Bounds on the spread of a π₂ hole in OHCHCHCHCHCHCHBH₂

C₆H₉BO is the planar all-trans zigzag OH–CH–CH–CH–CH–CH–CH–BH₂, numbered 1 to 8 in that order. Its chain bonds lie in the yz plane at ±30° to +y, with the even atoms towards +z, and all its angles are 120°, with the zigzag continued by the H on O1. It has O1–C2 = 1.34, C2–C3 = 1.36, C3–C4 = 1.44, C4–C5 = 1.37, C5–C6 = 1.44, C6–C7 = 1.37, C7–B8 = 1.53, O–H = 0.97, C–H = 1.09 and B–H = 1.19 Å. Ĥ is the Coulomb Hamiltonian of 8 π electrons (50 more are frozen) in 8 orbitals: π₁² π₂² π₃² π₄² of Hartree–Fock (RHF) in cc-pVDZ, and the 4 virtual π combinations closest to the STO-3G space. Its rounded integrals define a finite-basis problem, not the continuum one. Energies are in eV, with totals counted from E(RHF) = −331.946 Eh. The Fock levels are π₁ −16.18 (75% on O1), π₂ −12.56, π₃ −10.36, π₄ −7.49 (23% on C5), π₅ 3.65 (25% on B8), π₆ 6.83 (32% on B8), π₇ 9.70 and π₈ 11.54 (24% on C6). Percentages are uncertified weights of orbitals on atoms and, below, of vectors in excitations i → a of the RHF determinant (only the largest are listed).

ψ is the lowest of 1764 ¹A′ states (in Cs). An electron is suddenly removed from π₂. Bound the probability F(t) that the ion is left less than t above ψ, from k Lanczos steps on the normalized hole state. Their diagonal and off-diagonal elements a_k and b_k are fixed by its first 2k energy moments (ψ comes from an untimed, verified diagonalization). Bounds are rounded outwards. Widths are taken from the printed bounds; other table entries, intermediate steps and diagnostics use unrounded values.

The π₂ spin orbital has occupation 0.9771, and its hole spreads over 2352 ²A″ states with mean a₁ = 12.971, against Koopmans' 12.56. The variance, b₁² = 2.905², is 24% π₂ π₃ → π₅, 19% π₂ π₄ → π₆ and 14% π₃ π₄ → π₅. By Cantelli, F(9) ≤ 2.905²/(2.905² + 3.971²) ≈ 0.349 and F(21) ≥ 8.029²/(2.905² + 8.029²) ≈ 0.884.

With a₂ = 22.292 and b₂ = 7.223, the orthonormal polynomials at t = 15 are p₁ = 2.029/2.905 = 0.6985 and p₂ = (−7.292×0.6985 − 2.905)/7.223 = −1.1074. So a line at 15 can hold at most 1/(1 + 0.6985² + 1.1074²) ≈ 0.369. It does so when the Lanczos matrix is extended to 3×3 with the diagonal element 15 − 7.223×0.6985/(−1.1074) ≈ 19.6, which gives the rounded weights 0.6108 at 11.2, 0.3686 at 15 and 0.0207 at 28.6. By the Chebyshev–Markov–Stieltjes inequalities, its weight below t, without and with that line, encloses the true one: F(15) is in [0.610, 0.980]. No gap is needed.

The chain goes on with (a, b) = (30.5, 9.5), (31.9, 10.7), …, and 32 steps take 230 ms. The table bounds F(t), and its last row the most that any cell of a fine partition of the energy axis can hold:
t | k = 1 | k = 2 | k = 4 | k = 8 | k = 16 | k = 32
9 | [0, 0.349] | [0, 0.137] | [0, 0.018] | [0, 0.002] | [0, 0.001] | [0, 0.001]
11 | [0, 0.685] | [0, 0.529] | [0, 0.274] | [0, 0.072] | [0, 0.030] | [0.001, 0.003]
12 | [0, 0.900] | [0, 0.896] | [0.028, 0.862] | [0.331, 0.797] | [0.540, 0.773] | [0.743, 0.754]
13 | [0, 1] | [0.113, 0.967] | [0.512, 0.890] | [0.679, 0.827] | [0.725, 0.791] | [0.750, 0.757]
14 | [0.111, 1] | [0.412, 0.975] | [0.682, 0.910] | [0.727, 0.873] | [0.744, 0.840] | [0.751, 0.810]
15 | [0.327, 1] | [0.610, 0.980] | [0.746, 0.934] | [0.755, 0.922] | [0.763, 0.913] | [0.799, 0.883]
17 | [0.657, 1] | [0.785, 0.988] | [0.807, 0.979] | [0.844, 0.962] | [0.872, 0.947] | [0.901, 0.931]
21 | [0.884, 1] | [0.893, 1] | [0.927, 0.995] | [0.939, 0.991] | [0.948, 0.988] | [0.963, 0.983]
any one line | ≤ 1 | ≤ 0.95 | ≤ 0.85 | ≤ 0.78 | ≤ 0.77 | ≤ 0.76

Diagonalization (uncertified) finds the main lines 0.75 at 11.66 (71% π₂ hole), 0.081 at 14.23 (30% π₄² → π₆), 0.069 at 15.69 (51% π₃ π₄ → π₅) and 0.018 at 19.30 (12% π₂ π₃ → π₅). The widest interval left, at t = 15, is 0.69 eV from the line at 15.69. By k = 32, at least 24% of the π₂ hole is provably outside its strongest line.

For each hole, the same bounds on F at a window's two ends bound the weight in it:
hole | occupation | a₁ | b₁ | k | heaviest Ritz line | window | weight in it
π₁ | 0.997 | 15.88 | 3.69 | 32 | 0.513 at 14.81 | 13 to 17 | [0.857, 0.878]
π₂ | 0.977 | 12.97 | 2.91 | 32 | 0.751 at 11.66 | 10 to 14 | [0.750, 0.810]
π₃ | 0.970 | 10.92 | 2.77 | 32 | 0.814 at 9.99 | 8 to 12 | [0.813, 0.828]
π₄ | 0.951 | 8.29 | 2.80 | 32 | 0.935 at 7.63 | 6 to 10 | [0.934, 0.935]